Energy bounds for the spin-½ Ising–Heisenberg chain with bonds from the substitution A → AB, B → AABB

An infinite chain has spins Sₙ of length ½ (ħ = 1). A bond of type A adds SᶻₙSᶻₙ₊₁ to H, and one of type B adds 0.25 Sₙ·Sₙ₊₁. The letters are those of the infinite word that A → AB, B → AABB generates. Bound the ground-state energy per site, e.

Bounds are rounded outwards (lower ones down, upper ones up). Gaps come from the printed bounds.

The word begins ABAABBABABAABBAABBABAABB. The letter counts transform by [[1, 2], [1, 2]], with leading eigenvalue 3, so A and B have frequencies 1/2 and 1/2. Counting longer words in the substituted ones gives theirs likewise. Share each term equally among the windows of three spins that hold it. H is the sum of the windows' operators, so e is at least the mean of their lowest levels.

bonds | frequency | operator | lowest level
AA | 1/6 | 0.5 Sᶻ₁Sᶻ₂ + 0.5 Sᶻ₂Sᶻ₃ | −0.25
AB | 1/3 | 0.5 Sᶻ₁Sᶻ₂ + 0.125 S₂·S₃ | −(1 + 2√5)/32 ≈ −0.171004
BA | 1/3 | 0.125 S₁·S₂ + 0.5 Sᶻ₂Sᶻ₃ | −(1 + 2√5)/32 ≈ −0.171004
BB | 1/6 | 0.125 S₁·S₂ + 0.125 S₂·S₃ | −0.125

So e ≥ −0.1766.

On four spins equal shares give −0.1766. Shares may depend on the word, if they still add up along the chain. These optimized and rounded ones do better:

bonds | frequency | operator | lowest level
AAB | 1/6 | 0.65 Sᶻ₂Sᶻ₃ + 0.05 S₃·S₄ | −(1 + √173)/80 ≈ −0.1769
ABA | 1/6 | 0.35 Sᶻ₁Sᶻ₂ + 0.15 S₂·S₃ + 0.35 Sᶻ₃Sᶻ₄ | −(3 + 2√58)/80 ≈ −0.2279
ABB | 1/6 | 0.35 Sᶻ₁Sᶻ₂ + 0.15 S₂·S₃ + 0.05 S₃·S₄ | −0.1679
BAA | 1/6 | 0.05 S₁·S₂ + 0.65 Sᶻ₂Sᶻ₃ | −(1 + √173)/80 ≈ −0.1769
BAB | 1/6 | 0.05 S₁·S₂ + 0.3 Sᶻ₂Sᶻ₃ + 0.05 S₃·S₄ | −(1 + √13)/40 ≈ −0.1151
BBA | 1/6 | 0.05 S₁·S₂ + 0.15 S₂·S₃ + 0.35 Sᶻ₃Sᶻ₄ | −0.1679

So e ≥ −0.1721.

On five spins equal shares give −0.1725. These optimized and rounded ones do better:

bonds | frequency | operator | lowest level
AABB | 1/6 | 0.5 Sᶻ₂Sᶻ₃ + 0.1 S₃·S₄ + 0.03 S₄·S₅ | −0.1701
ABAA | 1/9 | 0.02 Sᶻ₁Sᶻ₂ + 0.1 S₂·S₃ + 0.7 Sᶻ₃Sᶻ₄ | −(5 + 2√349)/200 ≈ −0.2118
ABAB | 1/18 | 0.02 Sᶻ₁Sᶻ₂ + 0.02 S₂·S₃ + 0.16 Sᶻ₃Sᶻ₄ + 0.03 S₄·S₅ | −0.0622
ABBA | 1/6 | 0.5 Sᶻ₁Sᶻ₂ + 0.1 S₂·S₃ + 0.02 S₃·S₄ | −0.1659
BAAB | 1/6 | 0.01 S₄·S₅ | −0.0075
BABA | 1/6 | 0.08 S₁·S₂ + 0.52 Sᶻ₂Sᶻ₃ + 0.12 S₃·S₄ + 0.3 Sᶻ₄Sᶻ₅ | −0.2706
BBAA | 1/18 | 0.04 S₁·S₂ + 0.2 S₂·S₃ + Sᶻ₃Sᶻ₄ | −0.3317
BBAB | 1/9 | 0.04 S₁·S₂ + 0.12 S₂·S₃ + 0.46 Sᶻ₃Sᶻ₄ + 0.03 S₄·S₅ | −0.1836

So e ≥ −0.1682.

From above, cut the chain into blocks in symmetrized ground states, so that cut bonds average to zero. For example, open blocks have ground energies −0.250 for A, −0.188 for B, −0.592 for AAB, −0.578 for ABA, −0.468 for ABB and −0.479 for BAB. Optimized cuts give e ≤ −0.114 for blocks of up to 2 spins, −0.144 for 4, −0.153 for 6, −0.156 for 8, −0.1579 for 10, −0.1601 for 12 and −0.1608 for 14. With up to six, the main blocks are AABBA (66% of the spins) and ABAAB (33%). After 6 substitutions A and B become blocks of 486 and 972 spins that tile the chain with the frequencies of A and B. On them, matrix-product states of bond dimension 16 have energies of at most −80.95 and −161.99, so the mean energy over the mean length gives e ≤ −0.16662.

In the optimized lower bounds below, each window may pass to the next any operator on their common spins, which can beat the shares printed above. A gap is the distance to −0.16662, as a fraction of |e| ≈ 0.16662.

spins | words | equal shares | gap | optimized | gap | time
3 | 4 | −0.1766 | 6.0% | −0.1766 | 6.0% | 0.1 s
4 | 6 | −0.1766 | 6.0% | −0.1708 | 2.5% | 0.4 s
5 | 8 | −0.1725 | 3.5% | −0.16703 | 0.25% | 0.8 s
6 | 10 | −0.1717 | 3.0% | −0.16693 | 0.19% | 2 s

Hence −0.16693 ≤ e ≤ −0.16662. The lower bound comes from the optimized windows of six spins in this table, by a separate certificate that is not printed.